Three charges: a lower bound from the local energy, built term by term

Particles 1, 2 and 3 move with masses 1, 1 and 0.5 and charges −1, −1 and 4, and their centre of mass is at rest. The distances of 1 and 2 from 3 are a and b, and from each other u. Throughout, ∇² stands for Σ∇ᵢ²/mᵢ and ∇f·∇g for Σ∇ᵢf·∇ᵢg/mᵢ, summed over the moving particles. E is the ground-state energy. In units with ħ = 1, in which the Coulomb energy of unit charges at unit distance is 1,
  H = −∇²/2 + V, with V = −4/a − 4/b + 1/u.
A large variational calculation gives E ≈ −4.89757 (computed), and the continuum starts at −8/3. The task is to prove a lower bound without a basis set.

The configurations are |a − b| ≤ u ≤ a + b. The cosines of the triangle's angles at 1, 2 and 3 are c₁ = (a² + u² − b²)/(2au), c₂ = (b² + u² − a²)/(2bu) and c = (a² + b² − u²)/(2ab). The lowest state is unique and has no nodes, so it is a function of a, b and u that is symmetric in a and b. With Δ = ∇²,
  |∇a|² = 3, |∇b|² = 3, |∇u|² = 2, ∇a·∇b = 2c, ∇a·∇u = c₁, ∇b·∇u = c₂, Δa = 6/a, Δb = 6/b, Δu = 4/u.

The local energy of φ = exp(−S) is
  W = Hφ/φ = V + ΔS/2 − |∇S|²/2.
For any state ψ of this form, integration by parts gives ⟨ψ|H − W|ψ⟩ = ∫|∇ψ − ψ∇φ/φ|²/2 ≥ 0, so E ≥ inf W (Barta's inequality). Here S must be finite inside the region. It may have cusps, but no kink across a surface, which would add a delta function to W. W is concave in the coefficients of S, so optimizing them is a convex problem with one constraint for each configuration, and only a few constraints are active. Adding a multiple of f to S changes W at the rate Δf/2 − ∇S·∇f. It can raise the best bound by at most its coefficient times the sum of these rates, weighted by the active constraints' Lagrange multipliers. Limits are for ε → 0⁺. Where W diverges, the constraint is that its leading coefficient is not negative, and the rates are those of that coefficient. The rates use the printed coefficients. Multipliers and optimized values are only computed. The multipliers add up to 1, apart from those where W diverges, and negligible ones are left out. “Proved” means that W ≥ the bound, with its denominators cleared, was verified rigorously for all configurations by Bernstein subdivision. Proved bounds are rounded down, and the gaps and their percentages come from the bounds and E as printed.

Start with S = α(a + b) + βu, for which
  W = (3α − 4)/a + (3α − 4)/b + (2β + 1)/u − 3α² − β² − 2α²c − αβc₁ − αβc₂.
With β = 0 and α = 1.34, E ≥ −9 is proved, which leaves a gap of 4.1 to the computed E.
At the optimum, the active constraints are:
  (1) a = 1/ε + 1, b = 1, u = 1/ε (particle 1 far away, in line on the same side of 3): W → −5α² − β² + 3α − 4, multiplier 1
  (2) a = 1 + ε, b = ε, u = 1 (particle 2 at 3, in line on the same side of 3): εW → 3α − 4, multiplier 3.4
Constraint (1) lies on a = 1/ε + b, u = 1/ε, where
  W → (3α − 4)/b − 3(5α/3 + β/3)²/2 − 5(α − β)²/6.

Each new term comes from a scan of simple ones, with constants sized from the variational wave function. Every candidate in turn is added, with all the coefficients roughly optimized, and one is picked by how much of the gap it closes, with a penalty for a long Δf. The other candidates shown are sampled afterwards, favouring those that gain, but leaving out any that beat it or nearly tie. Pairs of the candidates shown are tried too, though some may be skipped. A pair is kept only if it looks clearly better than those tried that include the term picked and have no tiny coefficient. The search also tries dropping a term that it added earlier, or changing any constant in it. These tries are reported only when they are adopted.

Round 1. About 110 candidates are tried for a term γf, including these:
  f = ln(10 + a² + b²), Δf = 8(45 + 2a² + 2b² + u²)/(10 + a² + b²)².
  f = ln(3 + a) + ln(3 + b), Δf = 6/(a(3 + a)) − 3/(3 + a)² + 6/(b(3 + b)) − 3/(3 + b)².
  f = ab/(a + b + u), Δf = 6a/(b(a + b + u)) + 6b/(a(a + b + u)) + 4c/(a + b + u) − 2a(6 + 2c + c₂)/(a + b + u)² − 4ab/(u(a + b + u)²) − 2b(6 + 2c + c₁)/(a + b + u)² + 4ab(4 + 2c + c₁ + c₂)/(a + b + u)³.
  f = b(a − u)/(10 + a + u) + a(b − u)/(10 + b + u).
  f = au/(a + u) + bu/(b + u).
  f = (a − b)²/(1 + a + b)², Δf = 12(a − b)/(a(1 + a + b)²) − 12(a − b)/(b(1 + a + b)²) + 4(3 − 2c)/(1 + a + b)² − 12(a − b)²/(a(1 + a + b)³) − 12(a − b)²/(b(1 + a + b)³) + 12(3 + 2c)(a − b)²/(1 + a + b)⁴.
The rates are left out, because not all their weighted sums are reliable.
With all the coefficients optimized again:
  f | best γ | bound
  ln(10 + a² + b²) | no gain (meaning under about 1% of what is left to gain)
  ln(3 + a) + ln(3 + b) | 5.8 | −6.4
  ab/(a + b + u) | 0.43 | −7.8
  b(a − u)/(10 + a + u) + a(b − u)/(10 + b + u) | no gain
  au/(a + u) + bu/(b + u) | 0.28 | −8.1
  (a − b)²/(1 + a + b)² | no gain
Keep ln(3 + a) + ln(3 + b), so that S = α(a + b) + βu + γ(ln(3 + a) + ln(3 + b)).
With γ = 6, β = 0.8 and α = −0.46, E ≥ −6.39 is proved, which leaves a gap of 1.5.
At the optimum, the active constraint is:
  (1) a = 1.35, b = 0.38, u = 1.11 (44° apart as seen from 3): multiplier 1

Round 2. About 110 candidates are tried for a term δf, including these:
  f = b(a − u)/(1 + a + u) + a(b − u)/(1 + b + u).
  f = ab/(a + b + u).
  f = b²/(1 + a + u) + a²/(1 + b + u).
  f = ln(0.3 + a) + ln(0.3 + b), Δf = 6/(a(0.3 + a)) − 3/(0.3 + a)² + 6/(b(0.3 + b)) − 3/(0.3 + b)².
  f = ln(1 + a + u) + ln(1 + b + u), Δf = 6/(a(1 + a + u)) + 4/(u(1 + a + u)) − (5 + 2c₁)/(1 + a + u)² + 6/(b(1 + b + u)) + 4/(u(1 + b + u)) − (5 + 2c₂)/(1 + b + u)².
With all the coefficients optimized again:
  f | rate at (1) | best δ | bound
  b(a − u)/(1 + a + u) + a(b − u)/(1 + b + u) | 3.5 | 0.23 | −5.78
  ab/(a + b + u) | 0.89 | 0.83 | −5.69
  b²/(1 + a + u) + a²/(1 + b + u) | −2.2 | −0.34 | −5.78
  ln(0.3 + a) + ln(0.3 + b) | −1.2 | −0.12 | −6.26
  ln(1 + a + u) + ln(1 + b + u) | −0.30 | −0.19 | −6.34
Keep ab/(a + b + u), so that S = α(a + b) + βu + γ(ln(3 + a) + ln(3 + b)) + δab/(a + b + u).
With δ = 0.8, γ = 2, β = 0.77 and α = 0.4, E ≥ −5.72 is proved, which leaves a gap of 0.82.
At the optimum, the active constraints are:
  (1) a = 1.33, b = 0.54, u = 1.15 (59° apart as seen from 3): multiplier 1
  (2) a = 0.5ε, b = 0.5ε, u = ε (both at 3, in line on opposite sides of 3): εW → 12α + 2β + 4γ + 7δ/8 − 15, multiplier 0.12

Round 3. About 110 candidates are tried for a term ηf, including these:
  f = u²/(2 + a + b)², Δf = 12/(2 + a + b)² − 12u²/(a(2 + a + b)³) − 12u²/(b(2 + a + b)³) − 8u(c₁ + c₂)/(2 + a + b)³ + 12u²(3 + 2c)/(2 + a + b)⁴.
  f = ln(3 + a + b − u), Δf = 6/(a(3 + a + b − u)) + 6/(b(3 + a + b − u)) − 4/(u(3 + a + b − u)) − 2(4 + 2c − c₁ − c₂)/(3 + a + b − u)².
  f = 1/(1 + a + u) + 1/(1 + b + u), Δf = −6/(a(1 + a + u)²) − 4/(u(1 + a + u)²) + 2(5 + 2c₁)/(1 + a + u)³ − 6/(b(1 + b + u)²) − 4/(u(1 + b + u)²) + 2(5 + 2c₂)/(1 + b + u)³.
  f = ln(0.5 + a²) + ln(0.5 + b²), Δf = 18/(0.5 + a²) − 12a²/(0.5 + a²)² + 18/(0.5 + b²) − 12b²/(0.5 + b²)².
  f = u²/(a + b), Δf = 12/(a + b) − 6u²/(a(a + b)²) − 6u²/(b(a + b)²) − 4u(c₁ + c₂)/(a + b)² + 4u²(3 + 2c)/(a + b)³.
One more from the sample is left out, because its weighted sum of rates is unreliable.
With all the coefficients optimized again:
  f | rates at (1), (2) | weighted sum | best η | bound
  u²/(2 + a + b)² | 0.23, 0 | 0.23 | 1.5 | −5.38
  ln(3 + a + b − u) | −0.63, 3.3 | −0.23 | −1.8 | −5.41
  1/(1 + a + u) + 1/(1 + b + u) | 0.57, −16 | −1.4 | −0.078 | −5.66
  ln(0.5 + a²) + ln(0.5 + b²) | −1.4, 0 | −1.4 | −0.018 | −5.68
  u²/(a + b) | 2.3, −8 | 1.3 | 0.17 | −5.54
Keep u²/(2 + a + b)², so that S = α(a + b) + βu + γ(ln(3 + a) + ln(3 + b)) + δab/(a + b + u) + ηu²/(2 + a + b)².
With η = 1.4, δ = 0.86, γ = 2, β = 0.44 and α = 0.45, E ≥ −5.4 is proved, which leaves a gap of 0.50.
At the optimum, the active constraints are:
  (1) a = 1.19, b = 0.74, u = 1.02 (58° apart as seen from 3): multiplier 0.92
  (2) a = 3.205, b = 0.085, u = 3.29 (in line on opposite sides of 3): multiplier 0.04
  (3) a = 0.5, b = 0.5, u = 1 (in line on opposite sides of 3): multiplier 0.04
  (4) a = 0.5ε, b = 0.5ε, u = ε (both at 3, in line on opposite sides of 3): εW → 12α + 2β + 4γ + 7δ/8 − 15, multiplier 0.083
Constraint (3) lies on a = 0.5u, b = 0.5u, where
  W = (96α + 16β + 7δ − 120)/(8u) + 6η/(2 + u)² − 32ηu/(2 + u)³ + 6ηu²/(2 + u)⁴ + 12γ/(u(3 + 0.5u)) − 3γ/(3 + 0.5u)² − 3(α/3 + β/3 + δ/24 + 2ηu/(3(2 + u)²) − 2ηu²/(3(2 + u)³) + γ/(3(3 + 0.5u)))²/2 − 5(α + β + δ/8 + 2ηu/(2 + u)² − 2ηu²/(2 + u)³ + γ/(3 + 0.5u))²/6.

Round 4. About 110 candidates are tried for a term ζf, including these:
  f = ln(1 + a² + b²), Δf = 4(9 + 4a² + 4b² + 2u²)/(1 + a² + b²)².
  f = ln(5 + u²), Δf = 12/(5 + u²) − 8u²/(5 + u²)².
  f = ln(1 + u²), Δf = 12/(1 + u²) − 8u²/(1 + u²)².
  f = ln(3 + a² + b²), Δf = 4(27 + 4a² + 4b² + 2u²)/(3 + a² + b²)².
With all the coefficients optimized again:
  f | rates at (1), (2), (3), (4) | weighted sum | best ζ | bound
  ln(1 + a² + b²) | −1.8, 1.1, 9.2, 0 | −1.2 | −0.016 | −5.37
  ln(5 + u²) | 0.20, −1.2, −0.30, 0 | 0.12 | 1.5 | −5.27
  ln(1 + u²) | −0.063, −1.7, −1.6, 0 | −0.19 | −0.11 | −5.37
  ln(3 + a² + b²) | −0.66, 1.0, 4.0, 0 | −0.41 | −0.059 | −5.37
Keep ln(5 + u²), so that S = α(a + b) + βu + γ(ln(3 + a) + ln(3 + b)) + δab/(a + b + u) + ηu²/(2 + a + b)² + ζ ln(5 + u²).
With ζ = 1.5, η = 1.3, δ = 0.7, γ = 3, β = −0.16 and α = 0.233, E ≥ −5.29 is proved, which leaves a gap of 0.39.
At the optimum, the active constraints are:
  (1) a = 1.54, b = 0.62, u = 1.25 (51° apart as seen from 3): multiplier 0.7
  (2) a = 1.93, b = 0.36, u = 2.29 (in line on opposite sides of 3): multiplier 0.19
  (3) a = 1.12, b = 0.52, u = 0.66 (21° apart as seen from 3): multiplier 0.11
  (4) a = 0.5ε, b = 0.5ε, u = ε (both at 3, in line on opposite sides of 3): εW → 12α + 2β + 4γ + 7δ/8 − 15, multiplier 0.092

Round 5. About 100 candidates are tried for a term κf, including these:
  f = u²/(a + b).
  f = ln(3 + a² + b²).
  f = b²/(1 + a + u) + a²/(1 + b + u).
  f = ln(5 + a² + b² + u²), Δf = 4(60 + 7a² + 7b² + 10u²)/(5 + a² + b² + u²)².
  f = b²/(3 + a + u) + a²/(3 + b + u).
  f = 1/(1 + a + u) + 1/(1 + b + u).
  f = b/(1 + a + u) + a/(1 + b + u).
With all the coefficients optimized again:
  f | rates at (1), (2), (3), (4) | weighted sum | best κ | bound
  u²/(a + b) | 2.9, −12, 4.7, −8 | −0.47 | −0.085 | −5.25
  ln(3 + a² + b²) | −1.1, 1.7, −0.85, 0 | −0.54 | −0.20 | −5.19
  b²/(1 + a + u) + a²/(1 + b + u) | −1.6, 3.4, −2.4, 0 | −0.74 | −0.20 | −5.20
  ln(5 + a² + b² + u²) | −0.46, −0.034, 0.31, 0 | −0.29 | −0.34 | −5.21
  b²/(3 + a + u) + a²/(3 + b + u) | −0.85, 2.2, −0.82, 0 | −0.27 | −0.46 | −5.20
  1/(1 + a + u) + 1/(1 + b + u) | 0.50, 0.058, 0.15, −16 | −1.1 | −0.15 | −5.18
  b/(1 + a + u) + a/(1 + b + u) | −0.84, 1.4, −2.2, 12 | 0.54 | 0.39 | −5.14
Keep b/(1 + a + u) + a/(1 + b + u), so that S = α(a + b) + βu + γ(ln(3 + a) + ln(3 + b)) + δab/(a + b + u) + ηu²/(2 + a + b)² + ζ ln(5 + u²) + κ(b/(1 + a + u) + a/(1 + b + u)).
With κ = 0.4, ζ = 1.3, η = 0.8, δ = 1.45, γ = 1, β = 0.123 and α = 0.45, E ≥ −5.16 is proved, which leaves a gap of 0.26.
At the optimum, the active constraints are:
  (1) a = 2.11, b = 0.64, u = 1.68 (41° apart as seen from 3): multiplier 0.556
  (2) a = 1.495, b = 0.375, u = 1.87 (in line on opposite sides of 3): multiplier 0.19
  (3) a = 0.54, b = 0.54, u = 0.54 (60° apart as seen from 3): multiplier 0.12
  (4) a = 1, b = 0.5, u = 0.5 (in line on the same side of 3): multiplier 0.08
  (5) a = 0.315, b = 0.315, u = 0.63 (in line on opposite sides of 3): multiplier 0.05
  (6) a = 0.5, b = 0.5, u = 1 (in line on opposite sides of 3): multiplier 0.004

Round 6. About 55 candidates are tried for a term νf, including these:
  f = au/(3 + a + b + u) + bu/(3 + a + b + u).
  f = ab/(3 + a + b + u), Δf = 6a/(b(3 + a + b + u)) + 6b/(a(3 + a + b + u)) + 4c/(3 + a + b + u) − 2a(6 + 2c + c₂)/(3 + a + b + u)² − 4ab/(u(3 + a + b + u)²) − 2b(6 + 2c + c₁)/(3 + a + b + u)² + 4ab(4 + 2c + c₁ + c₂)/(3 + a + b + u)³.
  f = (a − b)²/(5 + u), Δf = 12(a − b)/(a(5 + u)) − 12(a − b)/(b(5 + u)) + 4(3 − 2c)/(5 + u) − 4(a − b)²/(u(5 + u)²) + 4(a − b)(c₂ − c₁)/(5 + u)² + 4(a − b)²/(5 + u)³.
  f = ln(3 + a + b + u), Δf = 6/(a(3 + a + b + u)) + 6/(b(3 + a + b + u)) + 4/(u(3 + a + b + u)) − 2(4 + 2c + c₁ + c₂)/(3 + a + b + u)².
  f = u²/(2 + a + b), Δf = 12/(2 + a + b) − 6u²/(a(2 + a + b)²) − 6u²/(b(2 + a + b)²) − 4u(c₁ + c₂)/(2 + a + b)² + 4u²(3 + 2c)/(2 + a + b)³.
  f = u²/(5 + a + b), Δf = 12/(5 + a + b) − 6u²/(a(5 + a + b)²) − 6u²/(b(5 + a + b)²) − 4u(c₁ + c₂)/(5 + a + b)² + 4u²(3 + 2c)/(5 + a + b)³.
With all the coefficients optimized again:
  f | rates at (1), (2), (3), (4), (5), (6) | weighted sum | best ν | bound
  au/(3 + a + b + u) + bu/(3 + a + b + u) | −0.765, 0.864, 0.468, 0.645, 2.24, 1.32 | −0.036 | −0.30 | −5.134
  ab/(3 + a + b + u) | −0.20, 0.80, 0.14, −0.14, 0.56, 0.33 | 0.076 | 1.5 | −5.088
  (a − b)²/(5 + u) | −1.2, 0.27, 0.72, −0.27, 1.8, 1.7 | −0.45 | −0.26 | −5.078
  ln(3 + a + b + u) | −0.609, 0.508, 0.483, −0.00108, 3.52, 1.32 | −0.0029 | no gain
  u²/(2 + a + b) | 0.977, −3.75, 1.30, 1.84, −0.461, −1.54 | 0.10 | 0.15 | −5.138
  u²/(5 + a + b) | 0.415, −1.66, 0.669, 0.956, 0.0862, −0.447 | 0.075 | 0.17 | −5.138
Keep (a − b)²/(5 + u), so that S = α(a + b) + βu + γ(ln(3 + a) + ln(3 + b)) + δab/(a + b + u) + ηu²/(2 + a + b)² + ζ ln(5 + u²) + κ(b/(1 + a + u) + a/(1 + b + u)) + ν(a − b)²/(5 + u).
With ν = −0.26, κ = 0.3, ζ = 1.3, η = 0.87, δ = 0.92, γ = 0.7, β = 0.03 and α = 0.66, E ≥ −5.084 is proved, which leaves a gap of 0.19.
At the optimum, the active constraints are:
  (1) a = 2.08, b = 1.05, u = 1.75 (57° apart as seen from 3): multiplier 0.48
  (2) a = 1.04, b = 0.38, u = 0.66 (in line on the same side of 3): multiplier 0.18
  (3) a = 1.4, b = 0.3, u = 1.7 (in line on opposite sides of 3): multiplier 0.17
  (4) a = 0.45153, b = 0.45, u = 0.57 (78° apart as seen from 3): multiplier 0.17

Round 7. About 11 candidates are tried for a term τf, including these:
  f = u²/(2 + a + b).
  f = u/(2 + a + b), Δf = 4/(u(2 + a + b)) − 2(c₁ + c₂)/(2 + a + b)² − 6u/(a(2 + a + b)²) − 6u/(b(2 + a + b)²) + 4u(3 + 2c)/(2 + a + b)³.
  f = (a − b)²/(2 + a + b)², Δf = 12(a − b)/(a(2 + a + b)²) − 12(a − b)/(b(2 + a + b)²) + 4(3 − 2c)/(2 + a + b)² − 12(a − b)²/(a(2 + a + b)³) − 12(a − b)²/(b(2 + a + b)³) + 12(3 + 2c)(a − b)²/(2 + a + b)⁴.
  f = (a − b)²/(2 + a + b), Δf = 12(a − b)/(a(2 + a + b)) − 12(a − b)/(b(2 + a + b)) + 4(3 − 2c)/(2 + a + b) − 6(a − b)²/(a(2 + a + b)²) − 6(a − b)²/(b(2 + a + b)²) + 4(3 + 2c)(a − b)²/(2 + a + b)³.
  f = b(a − u)/(1 + a + u) + a(b − u)/(1 + b + u).
One more from the sample is left out, because its weighted sum of rates is unreliable.
With all the coefficients optimized again:
  f | rates at (1), (2), (3), (4) | weighted sum | best τ | bound
  u²/(2 + a + b) | 0.52, 1.8, −3.8, 1.0 | 0.098 | 0.16 | −5.072
  u/(2 + a + b) | 0.243, 1.03, −1.77, 0.180 | 0.032 | 0.83 | −5.068
  (a − b)²/(2 + a + b)² | 0.15, −0.31, −0.54, 0.62 | 0.030 | no gain
  (a − b)²/(2 + a + b) | 0.48, −1.3, −1.3, 1.8 | 0.081 | no gain
  b(a − u)/(1 + a + u) + a(b − u)/(1 + b + u) | −0.69, 1.4, 1.9, −0.19 | 0.21 | 0.11 | −5.060
Some of their pairs, including the one that looked best, as τf + ξg:
  f | g | best τ, ξ | bound
  u²/(2 + a + b) | u/(2 + a + b) | 0.35, 1.0 | −5.036
  u/(2 + a + b) | (a − b)²/(2 + a + b) | 0.83, 0.073 | −5.065
  (a − b)²/(2 + a + b)² | b(a − u)/(1 + a + u) + a(b − u)/(1 + b + u) | 0.16, 0.11 | −5.057
  u²/(2 + a + b) | b(a − u)/(1 + a + u) + a(b − u)/(1 + b + u) | 0.14, 0.12 | −5.051
Keep u²/(2 + a + b) and u/(2 + a + b), so that S = α(a + b) + βu + γ(ln(3 + a) + ln(3 + b)) + δab/(a + b + u) + ηu²/(2 + a + b)² + ζ ln(5 + u²) + κ(b/(1 + a + u) + a/(1 + b + u)) + ν(a − b)²/(5 + u) + τu²/(2 + a + b) + ξu/(2 + a + b).
With ξ = 1, τ = 0.35, ν = −0.28, κ = 0.26, ζ = 1.4, η = −0.44, δ = 0.78, γ = 0.72, β = −0.3 and α = 0.744, E ≥ −5.041 is proved, which leaves a gap of 0.14.

In all, S = 0.744(a + b) − 0.3u + 0.72(ln(3 + a) + ln(3 + b)) + 0.78ab/(a + b + u) − 0.44u²/(2 + a + b)² + 1.4 ln(5 + u²) + 0.26(b/(1 + a + u) + a/(1 + b + u)) − 0.28(a − b)²/(5 + u) + 0.35u²/(2 + a + b) + u/(2 + a + b)
gives E ≥ −5.041. The gap is 3.5% of the first one, and 6.4% of the binding energy. Optimized, all the terms give −5.036, and leaving out one that was added earlier would give:
  without ln(3 + a) + ln(3 + b): −5.087
  without ab/(a + b + u): −5.16
  without u²/(2 + a + b)²: −5.047
  without ln(5 + u²): −5.23
  without b/(1 + a + u) + a/(1 + b + u): −5.079
  without (a − b)²/(5 + u): −5.13
  without u²/(2 + a + b): −5.068